Order of two Bloch levels at Γ in an orthorhombic lattice with space group Pnma

A particle in the infinite continuum has H = −∇² + V, with

V = −C₁ − C₂ − 0.8 C₃
C₁ = cos x cos z
C₂ = sin x sin 2z
C₃ = cos x sin y sin 2z

The coordinates are the phases bᵢ·r of the cell's reciprocal basis, so ∇² = ∂x² + 1.5∂y² + 0.5∂z², with energies in units of ħ²b₁²/2m. Reciprocal vectors G = (h, j, l) have integer entries, and |G|² = h² + 1.5j² + 0.5l².

At Bloch vector k = (0, 0, 0), sector A is even under (x, y, z) → (x, −y + π, z), and odd under (−x + π, y + π, z + π) and (x + π, −y + π, −z + π). Sector B is even under (x, −y + π, z) and (x + π, y, −z + π), and odd under (−x + π, y + π, z + π). Bound their lowest levels, E_A and E_B, and Δ = E_B − E_A.

Bounds are rounded outwards (lower ones down, upper ones up). Percentages, and bounds on Δ for this V, come from the printed numbers.

Term by term V ≥ −(1×1 + 1×1 + 0.8×1) = −2.8, and subdividing the cell proves V ≥ v = −1.85.

Sector A has symmetrized waves of kinetic energy 0.5, 1, 1.5, …, of which eleven are needed.

function | kinetic energy t | mean square
f₁ = cos z | 0.5 | 1/2
f₂ = cos x | 1 | 1/2
f₃ = sin x sin z | 1.5 | 1/4
f₄ = cos x sin y sin z | 3 | 1/8
f₅ = cos x cos 2z | 3 | 1/4
f₆ = sin y sin 2z | 3.5 | 1/4
f₇ = cos 2x cos z | 4.5 | 1/4
f₈ = sin x sin 3z | 5.5 | 1/4
f₉ = sin 2x sin 2z | 6 | 1/4
f₁₀ = cos x sin y sin 3z | 7 | 1/8
f₁₁ = cos 2x sin y sin 2z | 7.5 | 1/8

C₁f₁ = (1/2) f₂ + (1/2) f₅
C₂f₁ = (1/2) f₃ + (1/2) f₈
C₃f₁ = (1/2) f₄ + (1/2) f₁₀
Vf₁ = −0.5 f₂ − 0.5 f₃ − 0.4 f₄ − 0.5 f₅ − 0.5 f₈ − 0.4 f₁₀
C₁f₂ = (1/2) f₁ + (1/2) f₇
C₂f₂ = (1/2) f₉
C₃f₂ = (1/2) f₆ + (1/2) f₁₁
Vf₂ = −0.5 f₁ − 0.4 f₆ − 0.5 f₇ − 0.5 f₉ − 0.4 f₁₁

So f₁ has energy θ = 0.5, and squared couplings (after normalization) w₂ = 0.5² = 0.25, w₃ = 0.5²/2 = 0.125, w₄ = 0.4²/4 = 0.04, w₅ = 0.5²/2 = 0.125, w₈ = 0.5²/2 = 0.125 and w₁₀ = 0.4²/4 = 0.04. Orthogonal to f₁ and f₂, H ≥ t + v ≥ 1.5 − 1.85 = −0.35. So E = −0.53 is a lower bound if the Schur complement of H − E on f₁ and f₂ is nonnegative. Each other function lowers that by at most the product of its couplings over t + v − E, which leaves 1/2 × [[a, b], [b, c]], with
a = 1.03 − 0.125/0.18 − 0.165/1.68 − 0.125/4.18 − 0.04/5.68 ≥ 0.2
c = 1.53 − 0.08/2.18 − 0.125/3.18 − 0.125/4.68 − 0.04/6.18 ≥ 1.42
b = −0.5
As a > 0 and ac ≥ b², E_A ≥ −0.53. From above, f₁ + u f₂ has energy (0.5 − u + u²)/(1 + u²), and u = 0.62 gives E_A ≤ 0.20.

Sector B starts at t = 0.5, 1.5, 1.5, …, of which 13 are needed.

function | t | mean square
g₁ = sin z | 0.5 | 1/2
g₂ = sin x cos z | 1.5 | 1/4
g₃ = cos x sin y cos z | 3 | 1/8
g₄ = cos x sin 2z | 3 | 1/4
g₅ = sin 2x | 4 | 1/2
g₆ = cos 2x sin z | 4.5 | 1/4
g₇ = sin 3z | 4.5 | 1/2
g₈ = sin x cos 3z | 5.5 | 1/4
g₉ = sin 2x sin y sin z | 6 | 1/8
g₁₀ = sin 2x cos 2z | 6 | 1/4
g₁₁ = cos x sin y cos 3z | 7 | 1/8
g₁₂ = cos 2x sin 3z | 8.5 | 1/4
g₁₃ = sin 2x sin y sin 3z | 10 | 1/8

C₁g₁ = (1/2) g₄
C₂g₁ = (1/2) g₂ − (1/2) g₈
C₃g₁ = (1/2) g₃ − (1/2) g₁₁
Vg₁ = −0.5 g₂ − 0.4 g₃ − 0.5 g₄ + 0.5 g₈ + 0.4 g₁₁
C₁g₂ = (1/4) g₅ + (1/4) g₁₀
C₂g₂ = (1/4) g₁ − (1/4) g₆ + (1/4) g₇ − (1/4) g₁₂
C₃g₂ = (1/4) g₉ + (1/4) g₁₃
Vg₂ = −0.25 g₁ − 0.25 g₅ + 0.25 g₆ − 0.25 g₇ − 0.2 g₉ − 0.25 g₁₀ + 0.25 g₁₂ − 0.2 g₁₃

Here θ = 0.5, and w₂ = 0.5²/2 = 0.125, w₃ = 0.4²/4 = 0.04, w₄ = 0.5²/2 = 0.125, w₈ = 0.5²/2 = 0.125 and w₁₁ = 0.4²/4 = 0.04. Keeping g₁ and g₂, with E = −0.351 below 1.5 − 1.85:
a = 0.851 − 0.165/1.501 − 0.125/4.001 − 0.04/5.501 ≥ 0.7025
c = 0.9255 − 0.0625/2.501 − 0.09375/3.001 − 0.04125/4.501 − 0.03125/7.001 − 0.01/8.501 ≥ 0.8544
b = −0.25
As a > 0 and ac ≥ b², E_B ≥ −0.351. From above, g₁ + u g₂ has energy (0.5 − 0.5 u + 0.75 u²)/(1 + 0.5 u²), and u = 0.45 gives E_B ≤ 0.388.

So far −0.551 ≤ Δ ≤ 0.918, which leaves the order open. Now let P project on a sector's n functions of least kinetic energy, listed above or not. Ritz's upper bound ignores the rest. Schur's lower bound keeps the couplings to them, but lowers V to −1.85 among them. Aronszajn's lowers W = V + 1.85 ≥ 0 to WP(PWP)⁻¹PW, and also bounds the second level, which Temple's inequality needs.

sector | n | Ritz (upper) | Schur | Aronszajn | Temple | (upper − best lower)/splitting | time
A | 1 | 0.50 | −1.05 | −0.90 | no bound | 568% | 3 ms
A | 3 | 0.13 | −0.04 | −0.03 | −0.53 | 65% | 4 ms
A | 7 | 0.076 | 0.018 | 0.022 | −0.148 | 22% | 4 ms
A | 16 | 0.0391 | 0.0350 | 0.0352 | 0.0146 | 1.6% | 5 ms
A | 36 | 0.03608 | 0.03594 | 0.03595 | 0.03451 | 0.053% | 11 ms
A | 81 | 0.03596490 | 0.03596466 | 0.03596466 | 0.03595958 | 9.7×10⁻⁵% | 20 ms
B | 1 | 0.50 | −0.50 | −0.43 | no bound | 377% | 4 ms
B | 3 | 0.39 | 0.14 | 0.19 | −0.31 | 81% | 6 ms
B | 7 | 0.321 | 0.262 | 0.266 | 0.084 | 22% | 5 ms
B | 16 | 0.2838 | 0.2820 | 0.2821 | 0.2689 | 0.69% | 7 ms
B | 39 | 0.282421 | 0.282367 | 0.282368 | 0.281609 | 0.022% | 10 ms
B | 88 | 0.28237330 | 0.28237298 | 0.28237298 | 0.28236525 | 0.00013% | 27 ms

Hence 0.24640808 ≤ Δ ≤ 0.24640864, and A is lower. Among all the levels at this k (uncertified), E_A is band 2 and E_B is band 3.

First-order perturbation theory gives Δ = 0, missing the splitting. Second order gives 0.5 − 0.25/0.5 − 0.125/1 − 0.165/2.5 − 0.125/5 − 0.04/6.5 ≈ −0.22215 for A, which is provably too low, by about 105% of |Δ|. For B it gives 0.5 − 0.125/1 − 0.165/2.5 − 0.125/5 − 0.04/6.5 ≈ 0.27785, which is provably too low, by about 1.8% of |Δ|.

With λV in place of V, the two unrounded second-order sums predict Δ ≈ 0.5 λ².

λ | predicted | certified Δ
−1 | 0.500 | [0.246, 0.247]
0.25 | 0.0313 | [0.0287, 0.0288]
0.5 | 0.125 | [0.0954, 0.0955]
1 | 0.500 | [0.246, 0.247]
2 | 2.00 | [0.432, 0.433]
4 | 8.00 | [0.402, 0.403]